Order of two Bloch levels at Γ in a base-centred orthorhombic lattice with space group Cmme

A particle in the infinite continuum has H = −∇² + V, with

V = −0.2 C₁ − 0.3 C₂ − 0.1 C₃
C₁ = cos z
C₂ = cos x sin y sin z
C₃ = cos 2y cos z

The coordinates are the phases bᵢ·r of the conventional cell's reciprocal basis, so ∇² = ∂x² + 0.75∂y² + 1.25∂z², with energies in units of ħ²b₁²/2m. Reciprocal vectors G = (h, j, l) have integer entries with h + j even, and |G|² = h² + 0.75j² + 1.25l².

At Bloch vector k = (0, 0, 0), sector A is even under (x, y, z) → (−x, y, z) and (x, −y, −z), and odd under (x + π, −y, z). Sector B is even under (x + π, −y, z), and odd under (−x + π, −y, z) and (x + π, y, −z). Bound their lowest levels, E_A and E_B, and Δ = E_B − E_A.

Bounds are rounded outwards (lower ones down, upper ones up). Percentages and bounds on Δ come from the printed numbers.

Term by term V ≥ −(0.2×1 + 0.3×1 + 0.1×1) = −0.6, and subdividing the cell proves V ≥ v = −0.317.

Sector A has symmetrized waves of kinetic energy 1.75, 3, 4.25, …, of which ten are needed.

function | kinetic energy t | mean square
f₁ = cos x cos y | 1.75 | 1/4
f₂ = cos x cos y cos z | 3 | 1/8
f₃ = sin 2y sin z | 4.25 | 1/4
f₄ = cos x cos y cos 2z | 6.75 | 1/8
f₅ = cos x cos 3y | 7.75 | 1/4
f₆ = sin 2y sin 2z | 8 | 1/4
f₇ = cos 2x sin 2y sin z | 8.25 | 1/8
f₈ = cos x cos 3y cos z | 9 | 1/8
f₉ = cos 2x sin 2y sin 2z | 12 | 1/8
f₁₀ = cos x cos 3y cos 2z | 12.75 | 1/8

C₁f₁ = f₂
C₂f₁ = (1/4) f₃ + (1/4) f₇
C₃f₁ = (1/2) f₂ + (1/2) f₈
Vf₁ = −0.25 f₂ − 0.075 f₃ − 0.075 f₇ − 0.05 f₈
C₁f₂ = (1/2) f₁ + (1/2) f₄
C₂f₂ = (1/8) f₆ + (1/8) f₉
C₃f₂ = (1/4) f₁ + (1/4) f₄ + (1/4) f₅ + (1/4) f₁₀
Vf₂ = −0.125 f₁ − 0.125 f₄ − 0.025 f₅ − 0.0375 f₆ − 0.0375 f₉ − 0.025 f₁₀

So f₁ has energy θ = 1.75, and squared couplings (after normalization) w₂ = 0.25²/2 = 0.03125, w₃ = 0.075² = 0.005625, w₇ = 0.075²/2 = 0.0028125 and w₈ = 0.05²/2 = 0.00125. Orthogonal to f₁ and f₂, H ≥ t + v ≥ 4.25 − 0.317 = 3.933. So E = 1.7222 is a lower bound if the Schur complement of H − E on f₁ and f₂ is nonnegative. Each other function lowers that by at most the product of its couplings over t + v − E, which leaves 1/4 × [[a, b], [b, c]], with
a = 0.0278 − 0.005625/2.2108 − 0.0028125/6.2108 − 0.00125/6.9608 ≥ 0.02462
c = 0.6389 − 0.0078125/4.7108 − 0.000625/5.7108 − (9/6400)/5.9608 − (9/12800)/9.9608 − 0.0003125/10.7108 ≥ 0.63679
b = −0.125
As a > 0 and ac ≥ b², E_A ≥ 1.7222. From above, f₁ + u f₂ has energy (1.75 − 0.25 u + 1.5 u²)/(1 + 0.5 u²), and u = 0.2 gives E_A ≤ 1.7255.

Sector B starts at t = 1.75, 3, 5.25, …, of which ten are needed.

function | t | mean square
g₁ = sin x sin y | 1.75 | 1/4
g₂ = sin x sin y cos z | 3 | 1/8
g₃ = sin 2x sin z | 5.25 | 1/4
g₄ = sin x sin y cos 2z | 6.75 | 1/8
g₅ = sin x sin 3y | 7.75 | 1/4
g₆ = sin 2x cos 2y sin z | 8.25 | 1/8
g₇ = sin 2x sin 2z | 9 | 1/4
g₈ = sin x sin 3y cos z | 9 | 1/8
g₉ = sin 2x cos 2y sin 2z | 12 | 1/8
g₁₀ = sin x sin 3y cos 2z | 12.75 | 1/8

C₁g₁ = g₂
C₂g₁ = (1/4) g₃ − (1/4) g₆
C₃g₁ = −(1/2) g₂ + (1/2) g₈
Vg₁ = −0.15 g₂ − 0.075 g₃ + 0.075 g₆ − 0.05 g₈
C₁g₂ = (1/2) g₁ + (1/2) g₄
C₂g₂ = (1/8) g₇ − (1/8) g₉
C₃g₂ = −(1/4) g₁ − (1/4) g₄ + (1/4) g₅ + (1/4) g₁₀
Vg₂ = −0.075 g₁ − 0.075 g₄ − 0.025 g₅ − 0.0375 g₇ + 0.0375 g₉ − 0.025 g₁₀

Here θ = 1.75, and w₂ = 0.15²/2 = 0.01125, w₃ = 0.075² = 0.005625, w₆ = 0.075²/2 = 0.0028125 and w₈ = 0.05²/2 = 0.00125. Keeping g₁ and g₂, with E = 1.7386 below 5.25 − 0.317:
a = 0.0114 − 0.005625/3.1944 − 0.0028125/6.1944 − 0.00125/6.9444 ≥ 0.009
c = 0.6307 − 0.0028125/4.6944 − 0.000625/5.6944 − (9/6400)/6.9444 − (9/12800)/9.9444 − 0.0003125/10.6944 ≥ 0.62968
b = −0.075
As a > 0 and ac ≥ b², E_B ≥ 1.7386. From above, g₁ + u g₂ has energy (1.75 − 0.15 u + 1.5 u²)/(1 + 0.5 u²), and u = 0.12 gives E_B ≤ 1.7411.

So far 0.0131 ≤ Δ ≤ 0.0189, which already puts A lower. Now let P project on a sector's n functions of least kinetic energy, listed above or not. Ritz's upper bound ignores the rest. Schur's lower bound keeps the couplings to them, but lowers V to −0.317 among them. Aronszajn's lowers W = V + 0.317 ≥ 0 to WP(PWP)⁻¹PW, and also bounds the second level, which Temple's inequality needs.

sector | n | Ritz (upper) | Schur | Aronszajn | Temple | (upper − best lower)/splitting | time
A | 1 | 1.750 | 1.714 | 1.718 | 1.711 | 197% | 3 ms
A | 3 | 1.72330 | 1.72260 | 1.72260 | 1.71990 | 4.3% | 3 ms
A | 7 | 1.72282 | 1.72262 | 1.72262 | 1.72181 | 1.2% | 3 ms
A | 16 | 1.72263511 | 1.72263500 | 1.72263500 | 1.72263392 | 0.00068% | 3 ms
B | 1 | 1.750 | 1.735 | 1.736 | 1.728 | 86% | 3 ms
B | 3 | 1.73948 | 1.73882 | 1.73883 | 1.73621 | 4.0% | 3 ms
B | 8 | 1.7388612 | 1.7388587 | 1.7388587 | 1.7388421 | 0.015% | 3 ms
B | 19 | 1.73885881 | 1.73885879 | 1.73885879 | 1.73885857 | 0.00012% | 3 ms

Hence 0.01622368 ≤ Δ ≤ 0.01622381, and A is lower. Among all the levels at this k (uncertified), E_A is band 4 and E_B is band 6.

First-order perturbation theory gives Δ = 0, missing the splitting. Second order gives 1.75 − 0.03125/1.25 − 0.005625/2.5 − 0.0028125/6.5 − 0.00125/7.25 ≈ 1.722145 for A, which is provably too low, by about 3.0% of |Δ|. For B it gives 1.75 − 0.01125/1.25 − 0.005625/3.5 − 0.0028125/6.5 − 0.00125/7.25 ≈ 1.738788, which is provably too low, by about 0.44% of |Δ|.

Against E_A ≈ 1.72263501 (from a more precise calculation), at n = 7 the Ritz value, 1.72281028, is 0.00017527 too high and the Schur bound, 1.72262744, is 0.00000757 too low. The omitted part of the state has mean kinetic energy 9.1 and mean potential −0.01 (uncertified), where the bound assumes −0.317. Giving every omitted function the least of their kinetic energies, 9, makes the Schur bound 1.72262440, which multiplies its error by 1.4. Using the floor −0.6 instead makes the Schur bound 1.72261977, which multiplies its error by 2.0.